The vertical singlet–triplet gap of acetophenone, by partitioning

Acetophenone, C₈H₈O, has the SMILES CC(=O)c1ccccc1, whose order numbers its heavy atoms. Its heavy atoms are held planar, with these (x, y, z) in Å and their images under x → −x: C1 (0, 0.89, −2.59), C2 (0, −0.39, −1.76), O3 (0, −1.48, −2.31), C4 (0, −0.29, −0.26), C5 (0, 0.94, 0.41), C6 (0, 0.98, 1.81), C7 (0, −0.21, 2.54), C8 (0, −1.44, 1.87), C9 (0, −1.48, 0.48), H on C1 (0.88, 1.50, −2.37), H on C1 (0, 0.62, −3.64). The other hydrogens lie on the outer bisectors, with C–H = 1.09 Å. π means odd in x. Ĥ is the Coulomb Hamiltonian of 8 of its 10 valence π electrons (56 electrons in all are frozen) in 8 orbitals: π₂² π₃² π₄² π₅² of Hartree–Fock (RHF) in 6-31G, and the lowest 4 of the 5 virtual π combinations closest to the STO-3G space. Its rounded integrals define a finite-basis problem, not the continuum one. Energies are in mEh, with totals counted from E(RHF) = −382.324 Eh. The Fock levels are π₂ −524 (16% on C4), π₃ −486 (39% on O3), π₄ −349 (30% on C8), π₅ −345 (32% on C6), π₆ 155 (25% on C2), π₇ 223, π₈ 288 (31% on C2) and π₉ 456 (20% on C4). Percentages are uncertified weights of orbitals on atoms and, below, of vectors in excitations i → a of the RHF determinant (only the largest are listed). The active orbitals are then relaxed to minimize the mean energy of the two states below (CASSCF), and keep their names.

Bound G = E(triplet) − E(singlet) between the lowest states of each spin in these orbitals (labels in Cs), from growing sets of perturbatively selected configurations. Bounds are rounded outwards. Widths are taken from the printed bounds; other table entries, intermediate steps and diagnostics use unrounded values.

As an exception, the bounds on G come from the printed bounds on the two energies. The Ritz bound U is rounded up.

Each set starts from the heaviest configuration in its spin's lowest state, as found by an untimed diagonalization. The kept configurations give a Ritz bound U, with residual r. Replacing Ĥ's block among the others by anything smaller gives a lower bound, as a small Schur complement. Two choices are a flat floor q, and a scaled diagonal U + κ(D − U), with D each configuration's mean energy. The best q and κ are found from that whole block, and proved by Cholesky factorizations. For small r, the scaled bound is usually about U − e₂/κ, where e₂ = Σr²/(D − U) is the second-order correction.

The singlet (1764 ¹A′ states) starts from RHF's occupations. Its largest second-order terms are 9.22 (π₄ π₅ → π₆ π₇), 7.30 (π₅² → π₇²) and 5.55 (π₄² → π₇²). With a residual norm of 259.70 and q = 84, the flat bound is 43.14 − √(40.86² + 259.70²) ≈ −219.8.
kept | ms | U | ‖r‖ | q | flat bound | e₂ | κ | scaled bound | state that limits κ
1 | 1500 | 2.3 | 260 | 84 | −219.8 | 81.0 | 0.16 | −197.1 | 19% π₅ → π₆
7 | 1500 | −20.5 | 229 | 88 | −203.8 | 54.1 | 0.20 | −172.2 | 18% π₅ → π₆
28 | 1600 | −53.5 | 182 | 93 | −197.2 | 30.5 | 0.25 | −155.7 | 17% π₄ → π₇
107 | 1400 | −84.1 | 104 | 142 | −150.5 | 7.12 | 0.38 | −108.0 | 17% π₄ → π₇
314 | 1400 | −90.5 | 67.6 | 256 | −108.5 | 2.58 | 0.53 | −96.1 | 3.7% π₃ π₄ π₅ → π₆² π₇
796 | 2700 | −93.33 | 28.9 | 420 | −95.36 | 0.421 | 0.63 | −94.07 | 3.0% π₂² π₃ → π₆ π₇ π₉
With 314 kept, the scaled bound is 2.3 under the uncertified −93.814, and the flat one 15. Plain U − e₂ is no bound: with 1 kept it gives −78.7, above that −93.814.

The triplet (2352 ³A′ states) starts from π₄ → π₆. Left outside is a state that is 43% π₅ → π₇, too low for a useful κ. With a residual norm of 262.24 and q = 59, the flat bound is 138.18 − √(79.18² + 262.24²) ≈ −135.8.
kept | ms | U | ‖r‖ | q | flat bound | e₂ | κ | scaled bound | state that limits κ
1 | 1700 | 217.4 | 262 | 59 | −135.8 | – | – | – | 43% π₅ → π₇
7 | 3500 | 153.4 | 265 | 174 | −106.7 | 96.2 | 0.04 | −101.4 | 17% π₂ → π₇
41 | 3800 | 101.4 | 217 | 189 | −84.7 | 46.5 | 0.17 | −52.1 | 19% π₂ → π₇
132 | 3000 | 75.3 | 174 | 203 | −68.9 | 26.4 | 0.24 | −20.3 | 21% π₂ → π₇
401 | 3200 | 50.4 | 106 | 337 | 1.4 | 7.66 | 0.46 | 31.3 | 20% π₄ π₅ → π₇²
1059 | 6000 | 42.5 | 49.9 | 412 | 33.6 | 1.36 | 0.62 | 40.0 | 5.5% π₂² π₃ π₄ → π₆² π₇ π₉
With 401 kept, the scaled bound is 9.6 under the uncertified 40.918, and the flat one 40. Plain U − e₂ is no bound: with 7 kept it gives 57.2, above that 40.918. Ignoring the signs outside the kept 401, as Gershgorin's discs do, would cut κ from 0.46 to −1.26.

Row by row, with the better lower bound, G lies in [−138.1, 414.5], [−80.9, 325.6], [1.4, 257.1], [63.8, 183.3], [121.8, 146.5] and [133.33, 136.57]. The last is [3.628, 3.717] eV, with a width of 2.4% of the uncertified |G| = 134.7 mEh. In this space the singlet is lower, as row 3 is the first to show.